Two equal rooms joined by one door

The hard box 0 < x < 12, 0 < y < 6 has a thin hard wall at x = 6, open for 1 < y < 5. Bound the lowest levels of the continuum −∇².

Bounds, including those on the lowest level's shift, are rounded outwards (lower ones down, upper ones up). Gaps and the shift come from the printed numbers.

Without the wall, the first levels are 5π²/144 = 0.3427 and π²/18 = 0.5483. With the door shut, the first is π²/18 = 0.5483. At energy E, the mode sin qy with q = mπ/6 has κ = √(q² − E), and with unit value at the wall and zero at both ends, its slope drops there by D = 2κ coth 6κ.

Weinstein's method lowers the levels by relaxing ψ = 0 on the wall to the single condition ∫gψ dy = 0. Take g = 1 on (0, 0.75), 6 on (0.75, 1), 6 on (5, 5.25) and 1 on (5.25, 6), so that G = ∫g sin qy dy = [1 + 5 cos(3q/4) − 6 cos(q) + 6 cos(5q) − 5 cos(21q/4) − cos(6q)]/q. At E = 0.385:

m | κ | D | G | G²/D ≤
1 | 0.33293i | −0.3028 | 1.6167 | −8.631
3 | 1.443 | 2.886 | 3.7095 | 4.768
5 | 2.5434 | 5.087 | 3.272 | 2.105
7 | 3.6123 | 7.225 | 0.860 | 0.103
9 | 4.6714 | 9.343 | −1.536 | 0.253
11 | 5.726 | 11.45 | −2.122 | 0.394
13 | 6.778 | 13.56 | −0.671 | 0.034
15 | 7.829 | 15.66 | 1.431 | 0.131
17 | 8.880 | 17.76 | 2.430 | 0.333
19 | 9.929 | 19.86 | 1.630 | 0.134

The modes that the table skips have G = 0. The later terms add at most 0.328, for a total of at most −0.048. A negative total means that the constraint removes the one level below E, so λ₁ ≥ 0.385. From above, let ψ solve −∇²ψ = Eψ in each room. Across the door it is piecewise linear, with 0 at the ends and 1 at 1.5, 2 at 3 and 1 at 4.5. Its transform is F = [−2 sin(q) + 4/3 sin(3q/2) + 4/3 sin(3q) + 4/3 sin(9q/2) − 2 sin(5q)]/q². At E = 0.396:

m | κ | D | F | F²D ≤
1 | 0.349062i | −0.40304 | 4.4462 | −7.967
3 | 1.43924 | 2.8785 | −1.3973 | 5.621
5 | 2.541 | 5.082 | −0.3724 | 0.705
7 | 3.611 | 7.222 | −0.091 | 0.060
9 | 4.670 | 9.340 | 0.3251 | 0.988
11 | 5.725 | 11.45 | 0.077 | 0.068
13 | 6.778 | 13.56 | −0.055 | 0.042
15 | 7.829 | 15.66 | −0.117 | 0.215
17 | 8.879 | 17.76 | 0.0154 | 0.005
19 | 9.928 | 19.86 | 0.026 | 0.014

The modes that the table skips have F = 0. The later terms add at most 0.094, for a total of at most −0.155. This has the sign of ∫|∇ψ|² − Eψ², so λ₁ ≤ 0.396. With several functions of each kind the sums become matrices, whose negative eigenvalues count the levels. The first row below starts afresh, with a constant g on each piece of wall and a single hat function in each door, and later rows subdivide these, most finely near the wall's tips. Levels that the first row already fixes to within 0.05% are left out.

functions g, ψ | λ₁ | λ₃ | λ₄ | λ₁'s gap/shift | time
2, 1 | 0.375 to 0.416 | 0.924 to 0.974 | 1.26 to 1.38 | 26% | 0.1 s
6, 5 | 0.3853 to 0.3925 | 0.9359 to 0.9450 | 1.279 to 1.300 | 4.5% | 0.2 s
12, 11 | 0.3874 to 0.3891 | 0.9384 to 0.9406 | 1.283 to 1.287 | 1.1% | 0.2 s
26, 21 | 0.38805 to 0.38823 | 0.9391 to 0.9394 | 1.284 to 1.285 | 0.11% | 0.4 s

The shift of λ₁ from the shut room is 0.1600 to 0.1603, and the table divides by the first. This shift is also the splitting from the lowest odd state, since that ignores the door.